A lower bound worked in full for HSiCl⁻ with Si–Cl at 4.5 Å, (3e, 3o)

The model geometry is Cs, with these bond lengths in Å: Si–Cl 2.26; Si–H 1.56. Angle: H–Si–Cl 94°. From there Si–Cl is set to 4.5 Å, the pieces moving rigidly. H is the Coulomb Hamiltonian of 3 electrons in the 3 natural orbitals of a ²A″ CASSCF/def2-SVP solution, with 15 inner orbitals (12 a′, 3 a″) kept full.

Orbitals (Cs labels; main atomic weights; outer means beyond the valence shells):
1 (a′): on Cl; Cl 3p 76%, Cl 3s 23%
2 (a″): Si 3pπ
3 (a′): outer

With E_pq = Σ_σ a†_pσ a_qσ, and leaving out the constant energy of the nuclei and inner orbitals, H = Σ h_pq E_pq + ½ Σ (pq|rs)(E_pq E_rs − δ_qr E_ps). The integrals below, rounded to whole millihartrees (mEh), define this finite model, whose lower bounds say nothing about the continuum. Those not related to them by permutation symmetry are zero.
h₁₁ = −954, h₂₂ = −428, h₃₃ = 136, h₁₃ = 150
(11|11) = 584, (22|22) = 358, (33|33) = 558, (11|22) = 129, (11|33) = 556, (22|33) = 134
(13|13) = 121, (23|23) = 1
(11|13) = −154, (13|22) = 3, (13|33) = −164

Enclose its lowest doublet energy E by a trial state and a certificate short enough to check.

Energy bounds are rounded outwards (lower ones down, upper ones up), and floors on eigenvalues and the certificate's constant are rounded down. Gaps come from the printed energies.

The determinant Φ with occupations |210⟩ has E₀ = 2h₁₁ + h₂₂ + (11|11) + 2(11|22) = −1494. These orthogonal functions have its spin:
E₃₁²Φ/2, with coupling to Φ (13|13) = 121, lies −2h₁₁ + 2h₃₃ − (11|11) + (33|33) − 2(11|22) + 2(22|33) − (23|23) = 2163 above it
On Φ and these, H − E₀ has the lower triangle [0; 121, 2163]. The coefficients 1, −0.06 give E ≤ −1494 − 6.7332/1.0036 ≤ −1500.70. Full CI, which is numerically exact, gives E ≤ −1500.748, so the correlation energy E₀ − E is 6.748 mEh.

On 3 electrons, H is a sum over pairs of K = (h + h′)/2 + v, where h and h′ act on the pair's two electrons and v is their repulsion. A doublet has on average 1.5 singlet and 1.5 triplet pairs. Each costs at least K's lowest eigenvalue for its spin (the D condition). The normalized pair 11 has 2×(−954)/2 + 584 = −370.0, and 12 has (−954 − 428)/2 + 129 ± 0. Here are K's blocks, as rounded lower triangles, each with a floor on its eigenvalues that was proved by exact elimination.
Singlet 11, 13, 22, 33: [−370.0; −111.7, 268.0; 0, 0, −70.0; 121.0, −125.9, 1.0, 694.0] ≥ −398.1
Singlet 12, 23: [−562.0; 78.0, −11.0] ≥ −572.9
Triplet 12, 23: [−562.0; −78.0, −13.0] ≥ −572.9
Triplet 13: 26.0
So E ≥ −1.5×572.9 − 1.5×572.9 = −1718.7, a gap of 3230% of the correlation energy.

Holes give the Q condition. The full shell has the Fock elements F₁₁ = −954 + 584 + 2×129 + 2×556 − 121 = 879, F₂₂ = −428 + 358 + 2×129 + 2×134 − 1 = 455, F₃₃ = 136 + 558 + 2×556 − 121 + 2×134 − 1 = 1952 and F₁₃ = −162, and the energy tr(h + F) = 2040. Its 3 holes have −F for h and the same repulsion, and form 1.5 singlet and 1.5 triplet pairs.
Singlet 11, 13, 22, 33: [−295.0; −103.2, −738.5; 0, 0, −97.0; 121.0, −117.4, 1.0, −1394.0] ≥ −1423.8
Singlet 12, 23: [−538.0; 84.0, −1068.5] ≥ −1081.5
Triplet 12, 23: [−538.0; −84.0, −1070.5] ≥ −1083.5
Triplet 13: −980.5
So E ≥ 2040 − 1.5×1423.8 − 1.5×1083.5 ≥ −1721.0, a gap of 3264%.

Subtracting squares first does better. Let γ_pq = ⟨E_pq⟩ and Γ_pq,rs = Σ_στ ⟨a†_pσ a†_qτ a_sτ a_rσ⟩ = Γ_qp,sr = Γ_rs,pq in a real state, so that ⟨H⟩ = Σ h_pq γ_pq + ½ Σ (pr|qs) Γ_pq,rs. ‖B‖² is ⟨B†B⟩ summed over any spin components, P†_pq = a†_p↑a†_q↓ + a†_q↑a†_p↓ (one term if p = q), and σ_pq = a†_p σ a_q with Pauli's matrices.
s₁ = ‖P†₁₁ − 0.34P†₁₃ + 0.06P†₃₃‖² = 1.2348 − 1.1156γ₁₁ − 0.1192γ₃₃ + 0.7208γ₁₃ + 0.5Γ₁₁,₁₁ + 0.1156Γ₁₃,₁₃ + 0.1156Γ₁₃,₃₁ + 0.0018Γ₃₃,₃₃ − 0.68Γ₁₁,₁₃ + 0.06Γ₁₁,₃₃ − 0.0408Γ₁₃,₃₃
s₂ = ‖σ₁₃ − 0.06σ₃₁‖² = 0.0108γ₁₁ + 3γ₃₃ − 2.0072Γ₁₃,₁₃ − 1.0036Γ₁₃,₃₁ + 0.36Γ₁₁,₃₃
s₃ = ‖P†₁₃ + 0.34P†₁₁ + 0.02P†₃₃‖² = 2.116 − 1.1156γ₁₁ − 1.0004γ₃₃ − 0.72γ₁₃ + 0.0578Γ₁₁,₁₁ + Γ₁₃,₁₃ + Γ₁₃,₃₁ + 0.0002Γ₃₃,₃₃ + 0.68Γ₁₁,₁₃ + 0.0068Γ₁₁,₃₃ + 0.04Γ₁₃,₃₃

In ⟨H⟩ − 614.8s₁ − 145.9s₂ − 185.7s₃, these coefficients change:
constant: −1.2348×614.8 − 2.116×185.7 ≥ −1152.1
γ₁₁: −954 + 1.1156×614.8 − 0.0108×145.9 + 1.1156×185.7 ≈ −62.54
γ₃₃: 136 + 0.1192×614.8 − 3×145.9 + 1.0004×185.7 ≈ −42.64
γ₁₃: 300 − 0.7208×614.8 + 0.72×185.7 ≈ −9.44
Γ₁₁,₁₁: 292 − 0.5×614.8 − 0.0578×185.7 ≈ −26.13
Γ₁₃,₁₃: 556 − 0.1156×614.8 + 2.0072×145.9 − 185.7 ≈ 592.08
Γ₁₃,₃₁: 121 − 0.1156×614.8 + 1.0036×145.9 − 185.7 ≈ 10.65
Γ₃₃,₃₃: 279 − 0.0018×614.8 − 0.0002×185.7 ≈ 277.86
Γ₁₁,₁₃: −308 + 0.68×614.8 − 0.68×185.7 ≈ −16.21
Γ₁₁,₃₃: 121 − 0.06×614.8 − 0.36×145.9 − 0.0068×185.7 ≈ 30.33
Γ₁₃,₃₃: −328 + 0.0408×614.8 − 0.04×185.7 ≈ −310.34
Sharing each, unrounded, among its equal moments gives new integrals, and a new K.
Singlet 11, 13, 22, 33: [−114.80; −14.80, 550.14; 0, 0, −70.00; 30.33, −222.79, 1.00, 513.07] ≥ −116.30
Singlet 12, 23: [−116.27; 0.64, −100.32] ≥ −116.30
Triplet 12, 23: [−116.27; −0.64, −102.32] ≥ −116.30
Triplet 13: at least 528.83
So E ≥ −1152.1 − 1.5×116.30 − 1.5×116.30 = −1501.00, a gap of 3.7%, and with the short trial state −1501.00 ≤ E ≤ −1500.70.

What each square buys, with the weights optimized afresh each time:
square | E ≥ with those up to it | E ≥ with all but it
s₁ | −1504.2 | −1719
s₂ | −1501.1 | −1502.6
s₃ | −1501.0 | −1501.1

A semidefinite program over all squares of aa, a†a† and a†a (DQG) certifies −1500.749 (within 0.002 mEh).